Handy–Bessis bounds for a planar rotor in the potential 10 cos φ + 3 cos 2φ − sin 2φ

A planar rotor has H = n² + V in units of its rotational constant, with V = 10 cos φ + 3 cos 2φ − sin 2φ and n = −i d/dφ on functions of period 2π. V has a local minimum of −8.13 at φ ≈ −2.46; a local maximum of 13.1 at φ ≈ −0.0898. Bound the lowest level, E₀.

Bounds, including derived ones, are rounded outwards (lower ones down, upper ones up). Widths come from the printed numbers.

The lowest state has no node, so cₜ = ∫ψ cos tφ dφ and sₜ = ∫ψ sin tφ dφ are the moments of a positive measure. For a test function h, (H − E)h = R with
  R = −h″ + (10 cos φ + 3 cos 2φ − sin 2φ − E)h.
At E = E₀, ∫Rψ dφ = 0. Taking h = cos tφ and sin tφ gives
  1.5cₜ₊₂ + 5cₜ₊₁ + [t² − E]cₜ + 5cₜ₋₁ + 1.5cₜ₋₂ − 0.5sₜ₊₂ + 0.5sₜ₋₂ = 0
  0.5cₜ₊₂ − 0.5cₜ₋₂ + 1.5sₜ₊₂ + 5sₜ₊₁ + [t² − E]sₜ + 5sₜ₋₁ + 1.5sₜ₋₂ = 0
With c₀ = 1, in terms of E, c₁, s₁ and c₂,
  s₂ = −E + 10c₁ + 3c₂
  s₃ = 1 + 3E − 29.2c₁ − 0.2Ec₁ + 0.2s₁ + 0.6Es₁ − 8c₂
  c₃ = −3 + E − 11.4c₁ + 0.6Ec₁ + 0.4s₁ + 0.2Es₁ − 6c₂
  s₄ = −5.4 − 5.6E − 0.6E² + 53.2c₁ + 7.2Ec₁ − 3.2s₁ − 1.6Es₁ + 11.6c₂ + 1.6Ec₂
  c₄ = 7.2 − 5.2E − 0.2E² + 52.4c₁ + 0.4Ec₁ − 2.4s₁ − 1.2Es₁ + 21.2c₂ + 1.2Ec₂

Their Toeplitz matrix must be positive. Where that fails, some h has R > 0, which the integral above forbids at E₀. At E = −7.3,
  h = 35 − 20 cos φ + cos 2φ + 10 sin 2φ
  h″ = 20 cos φ − 4 cos 2φ − 40 sin 2φ
  R = 152 + 159 cos φ + 60 sin φ + 16.3 cos 2φ + 78 sin 2φ − 25 cos 3φ + 60 sin 3φ + 6.5 cos 4φ + 14.5 sin 4φ
R is positive, with minimum 5.5 at φ ≈ −2.47. As h > 0 too, the local energy E + R/h exceeds E, and E₀ > −7.3 (Barta).
At E = −6.5,
  h = 18.5 − 21 cos φ − 4 sin φ + 4.7 cos 2φ + 6 sin 2φ − 2 sin 3φ − cos 4φ
  h″ = 21 cos φ + 4 sin φ − 18.8 cos 2φ − 24 sin 2φ + 18 sin 3φ + 16 cos 4φ
  R = 19.3 + 22.5 cos φ + 13.5 sin φ − 1.65 cos 2φ + 14 sin 2φ − 15 cos 3φ + 3.5 sin 3φ − 12.45 cos 4φ − 3.35 sin 4φ − 6 cos 5φ − 3 sin 5φ − 1.5 cos 6φ + 0.5 sin 6φ
R is positive, with minimum 0.35 at φ ≈ −2.36. Also h > 0, so E₀ > −6.5.
At E = −5.4,
  h = −1 + 6 cos φ − cos 2φ − sin 2φ
  h″ = −6 cos φ + 4 cos 2φ + 4 sin 2φ
  R = 23.6 + 32.4 cos φ − 8 sin φ + 17.6 cos 2φ − 8.4 sin 2φ + 4 cos 3φ − 8 sin 3φ − 2 cos 4φ − sin 4φ
R is positive, with minimum 0.46 at φ ≈ −1.80. Here h changes sign at φ ≈ ±1.57. Kept only where h < 0, so that hR < 0, the test function is a trial state of energy below E, so E₀ < −5.4.
At E = −6.33,
  h = −14.4 + 23 cos φ + 6.4 sin φ − 5 cos 2φ − 5.3 sin 2φ + 2 sin 3φ + cos 4φ
  h″ = −23 cos φ − 6.4 sin φ + 20 cos 2φ + 21.2 sin 2φ − 18 sin 3φ − 16 cos 4φ
  R = 18.998 + 29.89 cos φ + 2.312 sin φ + 21.65 cos 2φ + 2.151 sin 2φ + 17.7 cos 3φ + 2.26 sin 3φ + 12.18 cos 4φ + 4.55 sin 4φ + 6 cos 5φ + 3 sin 5φ + 1.5 cos 6φ − 0.5 sin 6φ
R is positive, with minimum 0.20 at φ ≈ −2.95. Here h changes sign at φ ≈ −0.819 and 1.06, so E₀ < −6.33.
The table has the best bounds found as more moments are used, each with an exactly checked h. Diagonalization guides the search for E. The interval's width is relative to the first excitation energy, E₁ − E₀ ≈ 2.59.

moments up to | matrix size | E₀ | width | seconds
harmonic 2 | 3 | [−8.2, 13.2] | 8.3 | 0.03
harmonic 4 | 5 | [−7.1, −5.6] | 0.58 | 0.03
harmonic 6 | 7 | [−6.47, −6.35] | 0.046 | 0.05
harmonic 8 | 9 | [−6.4091, −6.4036] | 0.0021 | 0.07
harmonic 10 | 11 | [−6.40661, −6.40644] | 6.6×10⁻⁵ | 0.09
harmonic 12 | 13 | [−6.4065273, −6.4065244] | 1.1×10⁻⁶ | 0.1
harmonic 14 | 15 | [−6.40652586, −6.40652582] | 1.5×10⁻⁸ | 0.2

Let E* be the lowest level for V = 10 cos φ + 1.5 cos 2φ − sin 2φ. With test functions h,
  R = −h″ + (10 cos φ + 1.5 cos 2φ − sin 2φ − E)h
  0.75cₜ₊₂ + 5cₜ₊₁ + [t² − E]cₜ + 5cₜ₋₁ + 0.75cₜ₋₂ − 0.5sₜ₊₂ + 0.5sₜ₋₂ = 0
  0.5cₜ₊₂ − 0.5cₜ₋₂ + 0.75sₜ₊₂ + 5sₜ₊₁ + [t² − E]sₜ + 5sₜ₋₁ + 0.75sₜ₋₂ = 0
  s₂ = −E + 10c₁ + 1.5c₂
  s₃ = (40 + 60E − 580c₁ − 8Ec₁ − 7s₁ + 12Es₁ − 50c₂)/13
  c₃ = (−60 + 40E − 417c₁ + 12Ec₁ + 4s₁ + 8Es₁ − 120c₂)/13
At E = −7.7,
  h = 3.2 + sin φ + cos 2φ + sin 2φ
  h″ = −sin φ − 4 cos 2φ − 4 sin 2φ
  R = 24.89 + 36.5 cos φ + 12.95 sin φ + 16.5 cos 2φ + 13.5 sin 2φ + 5.5 cos 3φ + 5.75 sin 3φ + 1.25 cos 4φ + 0.25 sin 4φ
R is positive, with minimum 0.20 at φ ≈ −2.84. Also h > 0, so E* > −7.7.
At E = −6,
  h = −0.5 + 2 cos φ − cos 2φ − 0.5 sin 2φ
  h″ = −2 cos φ + 4 cos 2φ + 2 sin 2φ
  R = 6.5 + 5.5 cos φ − 3.5 sin φ − 0.75 cos 2φ − 4.5 sin 2φ − 3.5 cos 3φ − 3.5 sin 3φ − cos 4φ + 0.125 sin 4φ
R is positive, with minimum 0.11 at φ ≈ −2.05. Here h changes sign at φ ≈ −1.72 and 1.88, so E* < −6.
Moments up to harmonic 14 put E* in [−7.07085393, −7.07085391], and E* − E₀ in [−0.66432811, −0.66432805].